Zero-point energy of ¹¹B⁷⁹Br from local energies

The ¹Σ⁺ state of ¹¹B⁷⁹Br, not rotating, is modelled in cm⁻¹ on the whole line by

H = −3.42 d²/dx² + V, V = 34180y² − 4100y³ + 4200y⁴, y = 1 − e⁻ˣ < 1.

Here x = 1.4(r − 1.903) for a bond length r in Å, and the reduced mass 9.6615 u gives the kinetic coefficient K = 3.42. V was fitted to CCSD(T)/def2-TZVPP energies from 1.65 to 2.33 Å (rms error 4 cm⁻¹ about its unrounded minimum) and made to keep a single well outside that range; the rounded numbers define H.

Enclose the lowest eigenvalue E₀, and test the spectroscopic formulas for ¹¹B⁷⁹Br against it. All claims are about this model, not about experiment.

Bounds, including any figure marked "at least", are rounded outwards (lower ones down, upper ones up). Slacks and percentages come from the printed numbers.

Expanding, V = 34180(x² − 1.12x³ + 0.8861x⁴ + …). Perturbation theory then gives levels Y₀₀ + ωₑ(v + ½) − ωₑxₑ(v + ½)², with ωₑ = 2√(3.42·34180) = 683.79997, ωₑxₑ = 3.49726 and Dunham's constant Y₀₀ = 0.19811.

A Morse curve D(y − η)² has levels (2v + 1)√(KD)(1 − η) − K(v + ½)². With D = 33200 and η = 0.00016, V minus that curve is about −0.0008499 + 10.62y + 980y² − 4100y³ + 4200y⁴, which is at least −0.03 (lowest at y = −0.005). So

E₀ ≥ √(3.42·33200)·0.99984 − 3.42/4 − 0.03 ≥ 336.02.

For A = d/dx + W(y), H = K A†A + U with U = V − KW² + K(1 − y)dW/dy, so E₀ ≥ min U. A linear W repeats the Morse comparison. A term wy² in W would cancel the −4100y³ at w ≈ −5.99, and keeps U bounded below for |w| < √(4200/3.42) = 35.0. Take

W = −0.5598 + 100.06y − 5.98y²,
U ≈ 341.133 + 0.02454y − 43.05y² − 7.226y³ + 4078y⁴.

U has minima 341.021 at y = −0.072 and 341.019 at y = 0.073, so E₀ ≥ 341.01. That removes 96% of the Morse bound's slack. It is still 0.21 under the best upper bound below, 341.2218299. In an uncertified grid solution the discarded K⟨A†A⟩ accounts for 0.00032 cm⁻¹, and the rest is the mean of U above the bound.

From above, take φ = exp(−99.61x − 100.2e⁻ˣ). Integrating by parts, 200.4⟨yⁿ⁺¹⟩ = (1.18 − n)⟨yⁿ⟩ + n⟨yⁿ⁻¹⟩, so ⟨y⟩ = 0.005888, ⟨y²⟩ = 0.0049953088, ⟨y³⟩ = 3.8325×10⁻⁵ and ⟨y⁴⟩ = 7.4432×10⁻⁵. The kinetic energy is 3.42·99.61/2, and

E₀ ≤ ⟨H⟩ ≈ 170.33310 + 170.73965 − 0.15713 + 0.31261, at most 341.2283.

The local energy Hφ/φ ≈ 341.493 + 61.68y − 156.9y² − 4100y³ + 4200y⁴ has variance σ² = 13.731. Also V ≥ 33200(y − 0.0004)² − 1, which puts E₁ above 1001. Temple's inequality, E₀ ≥ ⟨H⟩ − σ²/(E₁ − ⟨H⟩), then lowers ⟨H⟩ by 13.731/(1001 − 341.2283) ≈ 0.02081, to E₀ ≥ 341.2074.

Now multiply φ by a polynomial F(y). Any positive ψ gives Barta's bound E₀ ≥ min Hψ/ψ, which is the factorization with W = −ψ′/ψ; a linear program chooses F for it. Temple's bound uses the F of lowest energy (Ritz's). Each slack is the distance below 341.2218299, relative to the anharmonic shift |E₀ − ωₑ/2| = 0.678.

degree ≤ | Barta | slack | Temple | slack | Ritz (upper) | time
0 | −101.31 | 65300% | 341.2074 | 2.1% | 341.2283 | 200 ms
2 | 172.29 | 24900% | 341.207 | 2.2% | 341.2283 | 400 ms
4 | 313.48 | 4090% | 341.2218281 | 0.00027% | 341.2218302 | 500 ms
6 | 341.160 | 9.1% | 341.2218298 | 1.5×10⁻⁵% | 341.2218299 | 700 ms
8 | 341.22146 | 0.055% | 341.2218298 | 1.5×10⁻⁵% | 341.2218299 | 1.2 s

Barta's certificate for degree ≤ 6 is F = 1 − 0.03017y + 0.0514y² + 2.028y³ − 0.2y⁴ + 0.05y⁵ + 21.4y⁶. Its local energy dips to 341.1622 at y = −0.131, 341.1605 at y = −6×10⁻⁵, 341.1623 at y = 0.119 and 341.1615 at y = 0.978, while φ has an rms width of 0.070 in y. Sturm's theorem shows that neither F nor (H − 341.16)(Fφ)/φ has a root with y ≤ 1.

Barta's bound passes Temple's for φ alone at degree 8. For ¹¹B⁷⁹Br the best enclosure is 341.2218298 ≤ E₀ ≤ 341.2218299 cm⁻¹. Hence ωₑ/2 = 341.900 is too high by at least 0.67, ωₑ/2 − ωₑxₑ/4 = 341.026 is too low by at least 0.19 and ωₑ/2 − ωₑxₑ/4 + Y₀₀ = 341.22378 is too high by at least 0.0019.

Gaps and ratios use the printed bounds unless stated. Intermediate decimals and uncertified values are each rounded from full precision. The final lower bound is the table's at degree 6, and the worked certificates are lower rungs.